Is there a gap in the truncated ν = 1/3 Haldane pseudopotential on a thin cylinder?

Spinless fermions fill an infinite row of Landau orbitals, at any filling, with H = Σ(nᵢnᵢ₊₂ + κqᵢ†qᵢ), qᵢ = cᵢ₊₁cᵢ₊₂ − λcᵢcᵢ₊₃, κ = 1 and λ = 1. Each nᵢnᵢ₊₂ is shared equally by the two four-site terms that contain it. In occupation numbers H = Σhᵢ, where hᵢ acts on 4 consecutive sites as 2P₁ + (1/2)P₂ + (3/2)P₃ + 3P₄, with orthogonal projectors on
P₁: |0110⟩ − |1001⟩
P₂: the span of |0101⟩, |1010⟩
P₃: the span of |0111⟩, |1011⟩, |1101⟩, |1110⟩
P₄: |1111⟩
Bound Δ, the infimum of the positive spectrum over all finite defects and domain walls between zero-energy states.

All bounds are rounded outwards (lower ones down, upper ones up). The percentage width comes from the printed bounds, as does the percentage after “at least”, which is rounded down.

The moves conserve the count N(1). Up to period 3, the repeating pattern on which no term acts is 0.

Upper bounds. H maps a finite defect in such patterns only to other shapes and positions of it, and any positive level among these is at least Δ. A search of hundreds of defects for low levels gave these examples:
- …000 11 000… and …000 1001 000… form a closed class, which stays in place. On it H = [[1,−1], [−1,1]]. Here there is 1 zero mode, and the next level is 2.
- …000 1011 000…, …000 11001 000… and …000 100101 000… form a closed class, which stays in place. On it H = [[3,−1,0], [−1,2,−1], [0,−1,2]]. Here the lowest level is at most 0.7531, a root of x³ − 7x² + 14x − 7.
- …000 1100011 000…, …000 10010011 000…, …000 11001001 000…, …000 10001101 000…, …000 10110001 000… and …000 100101001 000… form a closed class, which stays in place. On it H = [[2,−1,−1,0,0,0], [−1,3,0,−1,0,−1], [−1,0,3,0,−1,−1], [0,−1,0,3,0,0], [0,0,−1,0,3,0], [0,−1,−1,0,0,3]]. Here the lowest level is at most 0.4859, a root of x³ − 8x² + 16x − 6.

On 5 sites, h₁+h₂ splits the strings on which it acts into connected classes:
00101 (and 1 more with this spectrum): 1/2
00110 01001 (and 1 more with this spectrum): [[1,−1], [−1,1]], eigenvalues 0, 2
00111 (and 1 more with this spectrum): 3/2
01010 (and 1 more with this spectrum): 1
01011 (and 1 more with this spectrum): 2
01101 10011 (and 1 more with this spectrum): [[5,−2], [−2,2]]/2, eigenvalues 1/2, 3
01110 (and 3 more with this spectrum): 3
01111 (and 1 more with this spectrum): 9/2
11111: 6

On 7 sites, h₁+h₂+h₃+h₄ has these lowest classes:
0000101 (and 3 more with this spectrum): 1/2
0000110 0001001 (and 3 more with this spectrum): [[1,−1], [−1,1]], eigenvalues 0, 2
0000111 (and 5 more with this spectrum): 3/2
0001010 (and 2 more with this spectrum): 1
0001011 (and 3 more with this spectrum): 2
0001101 0010011 (and 1 more with this spectrum): [[5,−2], [−2,2]]/2, eigenvalues 1/2, 3
0010110 0011001 0100101 (and 1 more with this spectrum): [[6,−2,0], [−2,4,−2], [0,−2,3]]/2, characteristic polynomial 2x³ − 13x² + 23x − 9, eigenvalues 0.545, 2.20, 3.76
0011010 0100110 0101001 (and 1 more with this spectrum): [[3,−1,0], [−1,2,−1], [0,−1,2]], characteristic polynomial x³ − 7x² + 14x − 7, eigenvalues 0.753, 2.45, 3.80
0101101 0110011 1001011 (and 1 more with this spectrum): [[9,−2,0], [−2,4,−2], [0,−2,6]]/2, characteristic polynomial 2x³ − 19x² + 53x − 39, eigenvalues 1.16, 3.42, 4.92
0110001 1000110 1001001: [[1,0,−1], [0,1,−1], [−1,−1,2]], eigenvalues 0, 1, 3
0110101 1001101 1010011 (and 1 more with this spectrum): [[7,−2,0], [−2,7,−2], [0,−2,3]]/2, characteristic polynomial 8x³ − 68x² + 166x − 107, eigenvalues 1.02, 2.81, 4.67

Lower bounds. Let εₘ be the least nonzero level of m consecutive terms with open ends. Terms more than 3 apart commute, so their products are ≥ 0, and ‖h‖ ≤ 3. Squaring the block and adding its translates, as Knabe did, then gives Δ ≥ (mεₘ − 3² × 3)/(m − 3), which no length below makes positive. More flexibly, a semidefinite program makes Σᵢⱼhᵢhⱼ/(m − |i − j|) − γΣhᵢ/m + Y⊗1 − 1⊗Y ≥ 0 on the block, where Y acts on the excited states of m − 1 terms, within each class of strings that they connect. Over all translates Y cancels and only distant products are missing, so H² ≥ γH and Δ ≥ γ.
m | largest matrix | εₘ ≥ | in the class of | unknowns in Y | γ | seconds
4 | 3 | 1/2 | 0000101 | 58 | none | 0.09
5 | 6 | 0.2405 | 01100011 | 138 | none | 0.1
6 | 6 | 0.2405 | 001100011 | 327 | none | 0.2
7 | 10 | 0.2405 | 0001100011 | 760 | 0.435 | 4
8 | 10 | 0.2405 | 00001100011 | 1756 | 0.455 | 8
9 | 20 | 0.2405 | 000001100011 | 4051 | 0.455 | 23

What mattered at m = 8. Each version of that inequality is limited by a worst block state (uncertified), whose products at distance 0, 1, … add up to about the best γ, in units of its energy. With Y = 0 it has 15, 23, ≈0, 12, 12, ≈0, 23, 15% of its energy on successive terms (averaged over degenerate states), whereas Y forces equal shares.
version | % of its energy in the leading parts of h | products by distance | γ
Y = 0 | P₁: 70, P₃: 30 | 1.851, −1.044, ≈0, −1.061, ≈0, ≈0, ≈0, ≈0 | none
no products beyond distance 3 | P₁: 100 | 2.000, ≈0, ≈0, −2.000 | none
full | P₁: 52, P₂: 30, P₃: 18 | 1.456, −0.258, −0.115, −0.654, ≈0, 0.018, 0.009, ≈0 | 0.455

So 0.455 ≤ Δ ≤ 0.4859, a width of 6.4% of the upper bound. The level ε₉ ≤ 0.2406, with 21, 22, ≈0, ≈0, 14, ≈0, ≈0, 22, 21% of its energy on successive terms (averaged over its degenerate states), lies at least 47% below Δ: the ends put it inside the bulk gap.